The mean repulsion in the lowest ²S° level of Fe²³⁺, from bounds on energies

Fe²³⁺ has three electrons around a clamped point nucleus of charge Z = 26. In the continuum, H = Σᵢ(pᵢ²/2 − 26/rᵢ) + Σᵢ<ⱼ 1/rᵢⱼ hartree. The sector ²S° has spin 1/2, L = 0 and odd parity, with multiplets at E₁ ≤ E₂ ≤ …. Enclose the mean of A = Σᵢ<ⱼ 1/rᵢⱼ in the exact state at E₁.

Bounds are rounded outwards (lower ones down, upper ones up), with the last percentage rounded down. Widths and that percentage come from the printed numbers.

Let E(s) be the lowest ²S° level of H + sA. Using the exact state as a trial function for it gives E(s) ≤ E₁ + s⟨A⟩. So an upper bound on E₁ and a lower bound on E(s) confine ⟨A⟩, from below if s > 0 and from above if s < 0. With 300 Gaussians exp(−Σ aᵢⱼ rᵢ·rⱼ) times u·(v × w), with u, v and w linear in the rᵢ, projected on ²S°, E₁ ≤ −198.0098087. That state has ⟨A⟩ = 8.4084, which isn't a bound. A separate calculation gives E₁ ≥ −198.010 and E₂ ≥ −183.250.

The free step is s = −1, where the sector begins with 2p²3p at −206.556. It gives ⟨A⟩ ≤ 8.547. For comparison, unscreened orbitals (2p²3p) have, in Slater integrals, F⁰(2p,2p) − F²(2p,2p)/5 + 2F⁰(2p,3p) − 2F²(2p,3p)/5 − G⁰(2p,3p) + G²(2p,3p)/5 ≈ (93/512 − 9/512 + 0.18789 − 4044/390625 − 0.009909 + 0.002265)Z ≈ 0.3340Z = 8.684.

Smaller steps need Temple's inequality, and so a lower bound ρ on the second level of H + sA. For s > 0, A ≥ 0 lets ρ stay at −183.250. For s < 0, H + sA = (1 − |s|)H + |s|(H − A), so ρ = −183.250(1 − |s|) − 206.556|s| will do. We reoptimize the Gaussians for each s, and use the form of the inequality that weights the residual by inverse kinetic energy, in ball arithmetic. The sixth column is the width of E(s)'s enclosure divided by the size of s.
s | ρ | E(s) ≤ | E(s) ≥ | ⟨A⟩ | width per step | seconds
−0.3 | −190.242 | −200.5447091 | −200.5447366 | ≤ 8.4498 | 9.2×10⁻⁵ | 16
−0.1 | −185.581 | −198.8520252 | −198.8520470 | ≤ 8.4224 | 2.2×10⁻⁴ | 16
−0.03 | −183.950 | −198.2621847 | −198.2622050 | ≤ 8.41321 | 6.8×10⁻⁴ | 16
−0.01 | −183.484 | −198.0939065 | −198.0939266 | ≤ 8.41179 | 0.0020 | 16
0.01 | −183.250 | −197.9257385 | −197.9257585 | ≥ 8.40502 | 0.0020 | 16
0.03 | −183.250 | −197.7576805 | −197.7577008 | ≥ 8.40359 | 6.8×10⁻⁴ | 16
0.1 | −183.250 | −197.1703451 | −197.1703669 | ≥ 8.3944 | 2.2×10⁻⁴ | 16
0.3 | −183.250 | −195.4996844 | −195.4997119 | ≥ 8.3669 | 9.2×10⁻⁵ | 16

The best steps are 0.01 and −0.01, so 8.40502 ≤ ⟨A⟩ ≤ 8.41179, a width of 0.081% of 8.4084. At s = 0 the same inequality gives E₁ ≥ −198.0098297, a width of only 2.1×10⁻⁵. The upper bounds at s = 0 and ±0.3 bend as −0.14s², so a step costs about 0.14|s| + 2.1×10⁻⁵/|s|. That is least at |s| = 0.012, where the two sides add up to 0.0069, against the actual 0.0068.

With −198.0098297 ≤ E₁ ≤ −198.0098087, the virial theorem 2E₁ = ⟨A⟩ − 26⟨Σ1/rᵢ⟩ puts ⟨Σ1/rᵢ⟩ in [15.55479, 15.55506], against 15.89 without repulsion. By Jensen's inequality the mean distance between two electrons is at least 3/8.41179 ≥ 0.356, and the trial state's is 0.461. The unscreened 8.684 is at least 3.2% too high.